Local-energy lower bounds in the S sector of (t, p, τ⁻)

Particle 1 is a triton of mass 2.994, 2 is a proton of mass 1, and 3 is a tau of mass 1.894, idealized as nonrelativistic point charges in continuous space. With ħ, e and the proton's mass set to 1,
H = p₁²/5.988 + p₂²/2 + p₃²/3.788 − 1/r₁ − 1/r₂ + 1/r₁₂,
where r₁ and r₂ are measured from particle 3 and p₃ = −p₁ − p₂.
The S sector has L = 0 and even parity. Its continuum starts at E∞ = −0.58005687…, the 1s energy of (t, τ⁻), whose reduced mass is about 1.160. Bound the bottom E₁ of its spectrum from below without knowing any higher level, with gaps relative to |E∞|.

Bounds are rounded outwards (lower ones down, upper ones up). Gaps come from the printed numbers, as does the final percentage, which is rounded up.

Barta's inequality. Take φ = exp(−S), which needn't be normalizable. Writing ψ = φf gives ⟨H⟩ = ∫ |φ|² Σᵢ|∇ᵢf|²/(2mᵢ) + ⟨Hφ/φ⟩, so E₁ is at least the infimum of the local energy Hφ/φ = V + Σᵢ(ΔᵢS − |∇ᵢS|²)/(2mᵢ). The poles of the potential V cancel if S's slope in each distance is exactly that pair's reduced mass times its attraction, here 1.1601137 × 1, (947/1447) × 1 and −(1497/1997) × 1. That gives S₀ ≈ 1.16011r₁ + 0.654457r₂ − 0.749624r₁₂ and, with θᵢ the angle at particle i,
Hφ/φ ≈ −1.282 + 0.290 cos θ₁ + 0.491 cos θ₂ − 0.401 cos θ₃.
This is least on a straight line, since a stationary triangle would need all three cosines' coefficients to share a strict sign. With particle 1, 2 or 3 in the middle it is −1.482, −1.884 or −0.100, so E₁ ≥ −1.89. Dropping the repulsion and p₃² gives −1.997, which is worse. From above, 126 Hylleraas terms reach only −0.58000074, so the bound is E₁ ≤ E∞ ≤ −0.58005687.

Cubic corrections. Take S = S₀ + P/(ℓ² + r₁² + r₂²) with ℓ = 2, where the cubic P leaves those slopes unchanged wherever two particles meet. Hφ/φ is concave in P, so the best P solves a convex problem. Its terms were dropped one at a time, always the one least missed on a sample of triangles. The table admits them in the reverse order, and gives the best bound so far:
term added | E₁ ≥ | gap/|E∞|
r₁₂² | −1.89 | 2.3
r₁(r₂² − r₁₂²) | −1.485 | 1.6
r₂³ | −1.388 | 1.4
r₁³ | −1.296 | 1.2
r₂(r₁² − r₁₂²) | −1.22 | 1.1
[r₁r₂(r₁ + r₂ − r₁₂) + r₁₂(r₁² + r₂²)/2] | −1.213 | 1.1
r₁₂³ | −0.972 | 0.68
r₁₂(r₁² − r₂²) | −0.954 | 0.64
r₁² | −0.91 | 0.57
r₂² | −0.899 | 0.55
With all the terms, ℓ = 0.8 gives −1.017, ℓ = 4 gives −0.912 and ℓ = 9 gives −1.193.

Certificates. Clearing denominators turns Hφ/φ − E into a polynomial of degree 11, and its Bernstein coefficients are checked to be nonnegative on boxes of size and shape that cover all triangles, however large. With P's coefficients rounded, which can cost a little,
P = 0.75r₁₂² − 0.44r₁(r₂² − r₁₂²) proves E₁ ≥ −1.49;
P = 0.97r₁₂² − 0.69r₁³ − 0.74r₂³ − 0.56r₁₂³ − 0.84r₁(r₂² − r₁₂²) − 0.85r₂(r₁² − r₁₂²) + 0.97[r₁r₂(r₁ + r₂ − r₁₂) + r₁₂(r₁² + r₂²)/2] proves E₁ ≥ −0.984;
P = 1.1r₁² + 0.94r₁₂² − 0.77r₁³ − 0.75r₂³ − 0.52r₁₂³ − 0.92r₁(r₂² − r₁₂²) − 0.71r₂(r₁² − r₁₂²) − 0.36r₁₂(r₁² − r₂²) + 0.92[r₁r₂(r₁ + r₂ − r₁₂) + r₁₂(r₁² + r₂²)/2] proves E₁ ≥ −0.92. On a few triangles, the local energy of S₀ compares as follows with that for the last P, whose three parts use the unrounded slopes:
r₁, r₂, r₁₂ | Hφ/φ for S₀ | S's three slopes | V | terms linear in S | quadratic term | Hφ/φ
0.7, 1.4, 0.7 | −1.48 | 1.23, 0.222, −0.192 | −0.71 | 1.55 | −0.90 | −0.06
0.7, 1.4, 1.4 | −0.88 | 1.22, 0.356, 0.0125 | −1.4286 | 1.6999 | −0.7957 | −0.5244
0.7, 1.4, 2.1 | −0.10 | 1.32, 0.573, −0.0205 | −1.67 | 2.06 | −0.58 | −0.19
1.4, 0.7, 0.7 | −1.88 | 0.961, 0.552, −0.324 | −0.71 | 1.06 | −1.06 | −0.71
1.4, 2.1, 2.8 | −0.55 | 1.00, 0.278, 0.186 | −0.83 | 0.50 | −0.57 | −0.90
2.1, 2.8, 3.5 | −0.72 | 0.782, 0.178, 0.258 | −0.55 | 0.19 | −0.41 | −0.77
3.5, 1.4, 2.8 | −1.43 | 0.315, 0.664, 0.0717 | −0.64 | 0.74 | −0.45 | −0.35
4.2, 5.6, 7 | −0.72 | 0.602, 0.177, 0.238 | −0.274 | 0.028 | −0.280 | −0.526

What holds the cubic bound down at ℓ = 2. The dual optimum (uncertified) is a distribution over the triangles where Hφ/φ is least. Each row merges nearby triangles and shows the heaviest:
weight | r₁, r₂, r₁₂
50% | 1.52, 2.32, 3.21
24% | infinitely large, as 1.00 : 1.00 : ≈ 0 (flat)
10% | ≈ 0, 2.20, 2.20 (flat)
10% | 0.788, 0.788, ≈ 0 (flat)
3% | infinitely large, as 1.00 : ≈ 0 : 1.00 (flat)
3% | 1.67, ≈ 0, 1.67 (flat)
< 1% | all others

Higher degrees. Take S = S₀ + P/(ℓ² + r₁² + r₂²)ⁿ, with P of degree 2n + 1 and ℓ from a coarse scan:
n | coefficients | ℓ | E₁ ≥ | gap/|E∞| | seconds
1 | 10 | 2 | −0.899 | 0.55 | 0.9
2 | 40 | 2 | −0.5926 | 0.022 | 10
3 | 98 | 3 | −0.58007215 | 2.6e-5 | 100
At n = 3 the proof falls short of the optimum on sampled triangles by over 15% of the gap, so these functions may allow a better bound.
So −0.58007215 ≤ E₁ ≤ −0.58005687. That doesn't decide whether the p binds, but any binding is under 0.0027% of |E∞|.